A two-dimensional donor in a magnetic field: moment bounds

In effective atomic units H = ½(p + A)² − 1/r in the continuum plane, with A_φ = 0.1r and no spin. Enclose E, the lowest level that goes as e^(imφ) with m = −2.

Bounds are rounded outwards (lower ones down, upper ones up). Gaps and percentages come from the printed numbers.

The radial potential is 2/r² − 1/r − 0.2 + 0.005r². Without the charge, the lowest radial function is g = r² exp(−0.05r²), at 0.1. Write E = 0.1 − b. Then b > 0, and dropping the r² term gives b ≤ 0.38.

The true radial function ψ is positive, so μⱼ = ∫rʲgψ dr are moments of a positive measure. Testing the equation against rʲg gives (b + 0.1j)μⱼ₊₁ = μⱼ + ½j(j + 4)μⱼ₋₁. From μ₀ = 1,
  μ₁ = 1/b
  μ₂ = (μ₁ + (5/2)μ₀)/(b + 0.1) = (10 + 25b)/[b(1 + 10b)]
  μ₃ = (μ₂ + 6μ₁)/(b + 0.2) = (80 + 425b)/[b(1 + 10b)(1 + 5b)]
  μ₄ = (μ₃ + (21/2)μ₂)/(b + 0.3) = (1850 + 12125b + 13125b²)/[b(1 + 10b)(1 + 5b)(3 + 10b)]
  μ₅ = (μ₄ + 16μ₃)/(b + 0.4) = (28450 + 226625b + 405625b²)/[b(1 + 10b)(1 + 5b)(3 + 10b)(2 + 5b)]
  μ₆ = (μ₅ + (45/2)μ₄)/(b + 0.5) = (223400 + 1960750b + 4720625b² + 2953125b³)/[b(1 + 10b)(1 + 5b)(3 + 10b)(2 + 5b)(1 + 2b)]

So every Hankel determinant of the moments is positive. Each is cleared of positive factors here, and solved within the interval left so far.
  μ₀μ₂ − μ₁²: −1 + 25b² > 0, so b ≥ 0.19999.
  μ₁μ₃ − μ₂²: −4 + 45b + 225b² − 625b³ > 0, which gains nothing at this precision.
  3×3, from μ₀ to μ₄: −2 + 157b − 50b² − 13950b³ − 26000b⁴ + 208750b⁵ + 500000b⁶ > 0, so b ≥ 0.23170.
  3×3, from μ₁ to μ₅: −64 − 15530b + 10525b² + 2311250b³ + 11697500b⁴ − 15443750b⁵ − 193593750b⁶ − 293750000b⁷ > 0, so b ≤ 0.24767.
  4×4, from μ₀ to μ₆: −700 + 75612b + 2111705b² + 33168900b³ + 295793500b⁴ + 691695000b⁵ − 8845700000b⁶ − 68709125000b⁷ − 110915000000b⁸ + 556818750000b⁹ + 2755429687500b¹⁰ + 4514062500000b¹¹ + 2625000000000b¹² > 0, so b ≥ 0.23670.

To illustrate, take b a little off the final result. At b = 0.235, μ₁ to μ₆ are 4.255319, 20.16513, 105.0507, 592.1207, 3579.420 and 22996.10, and the matrix from μ₀ has pivots 1.00, 2.06, 5.53 and −230. At b = 0.239, μ₁ to μ₇ are 4.184100, 19.71711, 102.0996, 573.5236, 3454.017, 22135.72 and 149888.2, and the matrix from μ₁ has pivots 4.18, 9.18, 33.2 and −410. So both are excluded.

Exact root isolation continues this, with abs(b) taken at the last upper bound:
last moment | degree in b | b ≥ | b ≤ | gap/abs(b) | seconds
μ₂ | 2 | 0.19 | 0.38 | 0.80 | <0.001
μ₃ | 3 | 0.19 | 0.38 | 0.80 | <0.001
μ₄ | 6 | 0.23 | 0.38 | 0.63 | 0.003
μ₅ | 7 | 0.231 | 0.248 | 0.072 | 0.004
μ₆ | 12 | 0.236 | 0.248 | 0.051 | 0.006
μ₇ | 14 | 0.2367 | 0.2381 | 0.0059 | 0.008
μ₈ | 20 | 0.23730 | 0.23805 | 0.0032 | 0.01
μ₉ | 22 | 0.23730 | 0.23742 | 5.1e-4 | 0.02
μ₁₀ | 30 | 0.237360 | 0.237418 | 2.4e-4 | 0.04
μ₁₁ | 33 | 0.237360 | 0.237371 | 4.6e-5 | 0.06
μ₁₂ | 42 | 0.2373658 | 0.2373704 | 1.9e-5 | 0.1
μ₁₃ | 45 | 0.23736588 | 0.23736673 | 3.6e-6 | 0.1
μ₁₄ | 56 | 0.23736637 | 0.23736673 | 1.5e-6 | 0.2
So −0.13736673 ≤ E ≤ −0.13736637. First-order theory gives b ≈ √0.1·Γ(5/2)/Γ(3) ≈ 0.2102, which understates the binding by 11%.